19 strictly correlated electrons in a harmonic dot

In the continuous plane, 19 electrons have the angle-averaged density ρ of oscillator orbitals of unit length, with four internal states. By radial nodes and angular momentum, the occupations are 4 in (0, 0), 8 in (0, 1), 4 in (1, 0) and 3 in (0, 2). Pairs at distance d repel with w = 1/d. V is the least mean repulsion of any plan, a joint distribution of the 19 positions with density ρ.

Bounds on V and on integrals are rounded outwards (lower ones down, upper ones up), and percentages come from the printed numbers unless stated otherwise. The tangent's constant term is rounded down.

For a closed-form bound, project each position stereographically to a unit vector X in three dimensions, with r = 1.1 on the equator. Then 1/d = cc′/|X − X′| for c² = 2.2/(1.21 + r²). By its tangent in |X − X′|² near 1.45², 1/|X − X′| is at least 0.7064 + 0.328 X·X′. The pair sums are squares of Σc and ΣcX less self-terms, and a mean square is at least the squared mean. With ∫ρc ≥ 16.88, ∫ρc² ≤ 15.93 and |∫ρcX| ≥ 0.54, this gives V ≥ ½[0.7064(16.88² − 15.93) + 0.328(0.54² − 15.93)] ≥ 92.

Upper bounds. The mean number N(r) within r is 1, 2, … at r = 0.365, 0.531, 0.668, 0.791, 0.902, 1.01, 1.10, 1.20, 1.29, 1.37, 1.46, 1.55, 1.64, 1.74, 1.84, 1.97, 2.12, 2.35. Cut ρ into 1900 thin annuli of equal weight, deal them into 100 equally likely configurations, optimize each one's angles and rotate it at random. Placing electrons at N(r) = t, 1 + t, 2 + t, … for 0 < t < 1 gives V ≤ 108.943, the zigzag t, 2 − t, 2 + t, 4 − t, 4 + t, … gives 108.841, and annealing the deal gives 108.744 (11 s).

Lower bounds. Suppose w ≥ g = u(r) + u(r′) + Σ_{l≤L} K_l(r, r′) cos lθ at all radii and mutual angles θ, where each kernel K_l is positive semidefinite. Summed over all pairs and self-pairs, its term is a sum of squared multipole moments, which average at least those of ρ (zero for l > 0). So V ≥ 18∫ρu + ½∬ρρK₀ − ½Σ∫ρK_l(r, r). A semidefinite program finds g in 20 radial splines, and interval arithmetic checks it everywhere, lowering it slightly where needed. Gaps to the best plan are relative to its repulsion:
L | unknowns | V ≥ | gap | time | g at r = r′ = 1.3
0 | 210 | 72.553 | 33% | 5 s | 0.385
1 | 420 | 93.534 | 14% | 9 s | 0.543 + 0.238 cos θ
2 | 630 | 101.819 | 6.4% | 10 s | 0.636 + 0.375 cos θ + 0.123 cos 2θ
3 | 840 | 105.588 | 2.9% | 12 s | 0.700 + 0.475 cos θ + 0.204 cos 2θ + 0.073 cos 3θ
4 | 1050 | 107.343 | 1.3% | 15 s | 0.746 + 0.545 cos θ + 0.262 cos 2θ + 0.120 cos 3θ + 0.042 cos 4θ
6 | 1470 | 108.511 | 0.21% | 14 s | 0.800 + 0.636 cos θ + 0.337 cos 2θ + 0.181 cos 3θ + 0.092 cos 4θ + 0.040 cos 5θ + 0.013 cos 6θ
8 | 1890 | 108.662 | 0.075% | 24 s | 0.819 + 0.667 cos θ + 0.364 cos 2θ + 0.205 cos 3θ + 0.111 cos 4θ + 0.056 cos 5θ + 0.025 cos 6θ + 0.009 cos 7θ + 0.002 cos 8θ
12 | 2730 | 108.667 | 0.071% | 48 s | 0.819 + 0.667 cos θ + 0.364 cos 2θ + 0.205 cos 3θ + 0.111 cos 4θ + 0.056 cos 5θ + 0.025 cos 6θ + 0.009 cos 7θ + 0.002 cos 8θ
Terms of g under 0.0005 in size are left out.

So 108.667 ≤ V ≤ 108.744. What follows is uncertified. In the best plan, multipole fluctuations account for 3% of the unrounded gap (l = 0), 9% (l = 1), 4% (l = 2), 4% (l = 3), 3% (l = 4) and 3% (l = 5). The rest is any other l, w − g on the plan's pairs, and discretization.

The bound's derivative approximates the Kantorovich potential v = δV/δρ; a trap −v would balance the repulsion. The last three columns are averages over the best plan, for an electron at r and for the count within r:
r | N(r) | ρ | v − v(2.8) | r² × outward force | distance to nearest neighbour | count's variance
0.16 | 0.20 | 2.5 | 9.99 | 0.03 | 0.69 | 0.2
0.28 | 0.60 | 2.4 | 9.81 | 0.13 | 0.70 | 0.2
0.61 | 2.56 | 1.9 | 8.93 | 1.19 | 0.70 | 0.4
0.85 | 4.52 | 1.7 | 8.04 | 2.95 | 0.73 | 0.5
1.1 | 6.96 | 1.5 | 6.97 | 5.55 | 0.78 | 0.3
1.2 | 8.04 | 1.5 | 6.51 | 6.88 | 0.80 | 0.7
1.4 | 10.31 | 1.3 | 5.52 | 10.00 | 0.83 | 0.6
1.6 | 12.57 | 1.1 | 4.51 | 12.72 | 0.89 | 0.5
1.8 | 14.60 | 0.82 | 3.52 | 15.28 | 0.94 | 0.8
2 | 16.23 | 0.56 | 2.62 | 17.05 | 1.0 | 0.3
2.5 | 18.42 | 0.14 | 0.812 | 18.77 | 1.3 | 0.3
2.8 | 18.83 | 0.043 | 0 | 18.95 | 1.5 | 0.1

How closely the rounded series for g follow w at r = r′ = 1.3 (rounded and not yet lowered, they can slightly exceed it):
θ | w | L = 1 | L = 2 | L = 4 | L = 12
15° | 2.947 | 0.773 | 1.105 | 1.605 | 1.990
30° | 1.486 | 0.749 | 1.022 | 1.328 | 1.441
45° | 1.005 | 0.711 | 0.901 | 1.005 | 1.003
60° | 0.769 | 0.662 | 0.762 | 0.747 | 0.767
75° | 0.632 | 0.605 | 0.627 | 0.596 | 0.631
90° | 0.544 | 0.543 | 0.513 | 0.526 | 0.543
105° | 0.485 | 0.481 | 0.432 | 0.484 | 0.485
120° | 0.444 | 0.424 | 0.387 | 0.442 | 0.445
150° | 0.398 | 0.337 | 0.373 | 0.384 | 0.398
180° | 0.385 | 0.305 | 0.384 | 0.385 | 0.384

Each program's dual is a relaxed pair distribution. In any plan 19 + 2⟨Σ_{i<j} cos lθ⟩ is a mean square, but these distributions need to keep it nonnegative only for l ≤ L:
l | L = 1 | L = 2 | L = 4 | L = 12 | plan
1 | 0.1 | 0.2 | 0.1 | 0.1 | 0.1
2 | −314 | 0.3 | 1.1 | 0.4 | 0.3
3 | 71 | −298 | 1.0 | 4 | 4
4 | 335 | 87 | 4 | 2.4 | 1.9
5 | −63 | 46 | −247 | 0.9 | 1.4
6 | −270 | 295 | 106 | 25 | 27